The least kinetic energy at given moments

A state of a particle on the line has ⟨y⟩ = 484/127, ⟨y²⟩ = 2110/127, ⟨y³⟩ = 10320/127 and ⟨y⁴⟩ = 55860/127, where y = e^(−x). Bound the least possible value T of ‖∇ψ‖² for such a state, with ‖ψ‖ = 1.

Bounds are rounded outwards (lower ones down, upper ones up). Gaps and percentages come from the rounded numbers as printed.

Every real W(x) gives T ≥ ⟨W′ − W²⟩. For W = ΣaᵢWᵢ that is a·b − a·Ma, with bᵢ = ⟨Wᵢ′⟩ and Mᵢⱼ = ⟨WᵢWⱼ⟩, and it is largest at Ma = b/2.

Take W₁ = 1:
  b₁ = 0
  M₁₁ = 1
That gains nothing.

Add W₂ = y:
  b₂ = ⟨−y⟩ = −484/127
  M₁₂ = ⟨y⟩ = 484/127
  M₂₂ = ⟨y²⟩ = 2110/127
The best field is W = 58564/16857 − 15367y/16857, so T ≥ (−(15367/16857)·(−484/127))/2 = 29282/16857 > 1.7370.

Add W₃ = y²:
  b₃ = ⟨−2y²⟩ = −4220/127
  M₁₃ = ⟨y²⟩ = 2110/127
  M₂₃ = ⟨y³⟩ = 10320/127
  M₃₃ = ⟨y⁴⟩ = 55860/127
The best field is W = −55087y²/2096092 − 359488y/524023 + 3197647/1048046, so T ≥ (−(359488/524023)·(−484/127) − (55087/2096092)·(−4220/127))/2 > 1.7438.

The given moments are those of ψ = (1 + y²)φ with φ = y² e^(−y), as follows from ⟨yⁿ⁺¹⟩/⟨yⁿ⟩ = (n + 4)/2 under φ². In those averages
  norm = ⟨y⁴ + 2y² + 1⟩ = 105/2 + 10 + 1 = 127/2
  kinetic = ⟨y⁶ − 8y⁵ + 18y⁴ − 12y³ + 17y² − 4y + 4⟩ = 945 − 1680 + 945 − 180 + 85 − 8 + 4 = 111
so T ≤ 111/(127/2) = 222/127 < 1.7481.

So 1.7438 ≤ T ≤ 1.7481, a gap of 0.25% of the upper bound. The successive lower bounds 1.7370 and 1.7438 reach 99.37% and 99.75% of it.